Lehmann's bounds on three ¹Σ⁺ levels of BeHeH⁵⁺ (line, R = 2 bohr)

Two electrons move in the continuum around fixed nuclei: Be, H and He lie on a line in that order, with spacing R, where R = 2. In atomic units Ĥ = h₁ + h₂ + 1/r₁₂, with h = −∇²/2 − 4/r_Be − 1/r_H − 2/r_He. Energies omit the nuclear repulsion, 2/2 + 4/2 + 8/4 = 5. The point group is C∞v, of whose rotations about the z axis only multiples of 45° are used to sort the states. In the sector ¹Σ⁺ (totally symmetric), the levels are E₀ ≤ E₁ ≤ …, with each multiplet counted once. Enclose the lowest few together.

Energy bounds are rounded outwards (lower ones and ρ down, upper ones up), and certified gaps are rounded up. Heights above E₀ and their percentages come from the printed bounds.

The states of h below −1.07 are counted by the eigenvalues above 1 of its Birman–Schwinger kernel. Expanding that in 1950 Sturmians, with a bound on the rest, shows that eigenvalue number 32 is at most 0.975, so there are only 31: 11×σ + 6×π + 3×δ + φ. Gaussian orbitals |i⟩ approximate those, and 2×π + 5×σ more allow for correlation. Bounds on their residuals prove h ≥ Σ eᵢ|i⟩⟨i| − 1.07(1 − P), where P projects on all 40. These are the main ones used below, with their radius about the centre of charge, their mean inverse distance from each kind of centre (which shows where they sit) and their e:

orbital | √⟨r²⟩ | ⟨1/r_Be⟩ | ⟨1/r_H⟩ | ⟨1/r_He⟩ | e
1σ | 1.49 | 4.00 | 0.50 | 0.25 | −9.015
2σ | 2.01 | 0.47 | 0.87 | 1.19 | −3.629
3σ | 1.99 | 0.62 | 0.76 | 1.13 | −3.414
4σ | 2.4 | 1.04 | 0.37 | 0.21 | −2.786
5σ | 1.7 | 0.71 | 0.98 | 0.61 | −2.490
6σ | 2.7 | 0.43 | 0.54 | 0.36 | −1.857
7σ | 3.7 | 0.28 | 0.37 | 0.54 | −1.569

Without repulsion a configuration has its bare energy, the sum of its e. A state with an electron outside P is only known to lie above −9.015 − 1.07 = −10.085, a ceiling on every bound from these orbitals. Bazley's projection restores part of the repulsion: by Cauchy–Schwarz, 1/r₁₂ is at least the operator that is (Q r₁₂ Q)⁻¹ on a set Q of configurations and 0 elsewhere, so that replacement lowers every level.

Alone in Q, a configuration is lifted by 1/⟨r₁₂⟩, which is less than its true ⟨1/r₁₂⟩, while the others stay at their bare energies. The lowest few are:

sector | configuration | bare | ⟨r₁₂⟩ | bare + 1/⟨r₁₂⟩ | ⟨1/r₁₂⟩
¹Σ⁺ | (1σ)² | −9.015 − 9.015 = −18.030 | 0.5464 | −16.20 | 2.50
¹Σ⁺ | 1σ 2σ | −9.015 − 3.629 = −12.644 | 2.918 | −12.30 | 0.471
¹Σ⁺ | 1σ 3σ | −9.015 − 3.414 = −12.429 | 2.605 | −12.05 | 0.622
¹Σ⁺ | 1σ 4σ | −9.015 − 2.786 = −11.801 | 1.389 | −11.08 | 1.01
¹Σ⁺ | 1σ 5σ | −9.015 − 2.490 = −11.505 | 2.192 | −11.05 | 0.712
¹Σ⁺ | 1σ 6σ | −9.015 − 1.857 = −10.872 | 2.934 | −10.53 | 0.422
¹Σ⁺ | 1σ 7σ | −9.015 − 1.569 = −10.584 | 4.404 | −10.36 | 0.285

That projection supplies a ρ ≤ Eₙ. Take the lowest n Ritz functions ψ of K correlated Gaussians, with upper bounds λ and residuals r = (Ĥ − λ)ψ. If their matrix of (Ĥ − x)(Ĥ − ρ) has k negative eigenvalues, then at least k levels lie between x and ρ, so Eₙ₋ₖ > x. That is Lehmann's bound. Even with half its kinetic energy, h is certified to stay above −19.7. So with T the electrons' kinetic energy and any s > 0, Ĥ + c ≥ (T + s)/2 for c = 39.4 + s/2. Dividing the product by Ĥ + c gives a weighted bound, in which (ρ + c)μ takes the place of ‖r‖² when x is near λ, for a certified μ ≥ 2⟨r|(T + s)⁻¹|r⟩. For comparison, "one by one" estimates the gap from applying that to single functions from the top down, each taking as its ρ the better of the result for the level above and Bazley's bound on it.

¹Σ⁺ has 16·17/2 (σ⊗σ) + 8·9/2 (π⊗π) + 3·4/2 (δ⊗δ) + 1·2/2 (φ⊗φ) = 179 configurations. With Q made from the lowest orbitals:

orbitals | size of Q | E₀ ≥ | E₁ ≥ | E₂ ≥ | E₃ ≥
1 | 1 | −16.200 | −12.644 | −12.429 | −11.801
2 | 3 | −16.198 | −12.429 | −12.301 | −11.801
3 | 6 | −16.186 | −12.322 | −11.867 | −11.801
5 | 7 | −16.182 | −12.322 | −11.866 | −11.801
7 | 16 | −16.139 | −12.321 | −11.837 | −11.063
12 | 25 | −16.135 | −12.321 | −11.832 | −11.061
18 | 47 | −16.126 | −12.320 | −11.829 | −11.041
31 | 94 | −16.117 | −12.320 | −11.824 | −11.036
36 | 121 | −16.065 | −12.320 | −11.814 | −11.031
40 | 179 | −15.900 | −12.319 | −11.797 | −10.969

Take n = 3, ρ = −10.969, s = 10 and c = 44.4. In brackets is each Ritz value's gap to its weighted lower bound, with both rounded outwards:

K | λ₀ | λ₁ | λ₂ | seconds
12 | −15.573 (3.104) | −12.172 (4.863) | −11.655 (4.938) | 0.2
24 | −15.644 (0.278) | −12.281 (1.586) | −11.736 (1.580) | 0.5
48 | −15.658 (0.027) | −12.299 (0.213) | −11.763 (0.356) | 1.1
96 | −15.6594 (0.0035) | −12.302 (0.014) | −11.768 (0.036) | 4.0
192 | −15.65959 (0.00028) | −12.3029 (0.0016) | −11.7685 (0.0032) | 14
384 | −15.659608 (0.000043) | −12.30297 (0.00017) | −11.76854 (0.00045) | 58

At K = 384, the certified gaps compare with the estimates from the matrix's diagonal alone:

level | ‖r‖²/(ρ − λ) | unweighted gap | μ(ρ + c)/(ρ − λ) | weighted gap | one by one
E₀ | 1.53/4.690608 ≈ 0.33 | 0.33 | 5.89×10⁻⁶·33.431/4.690608 ≈ 4.2×10⁻⁵ | 0.000043 | 5.6×10⁻⁵
E₁ | 1.00/1.33397 ≈ 0.75 | 0.92 | 6.51×10⁻⁶·33.431/1.33397 ≈ 0.00016 | 0.00017 | 0.00040
E₂ | 1.15/0.79954 ≈ 1.4 | 1.3 | 1.05×10⁻⁵·33.431/0.79954 ≈ 0.00044 | 0.00045 | 0.00044

level | leading configurations (uncertified) | best enclosure | height above E₀
E₀ | (1σ)² 98% | [−15.659651, −15.659608] | —
E₁ | 1σ 2σ 78%, 1σ 3σ 21% | [−12.30314, −12.30297] | [3.356468, 3.356681] (±0.0032%)
E₂ | 1σ 3σ 70%, 1σ 2σ 19% | [−11.76899, −11.76854] | [3.890618, 3.891111] (±0.0063%)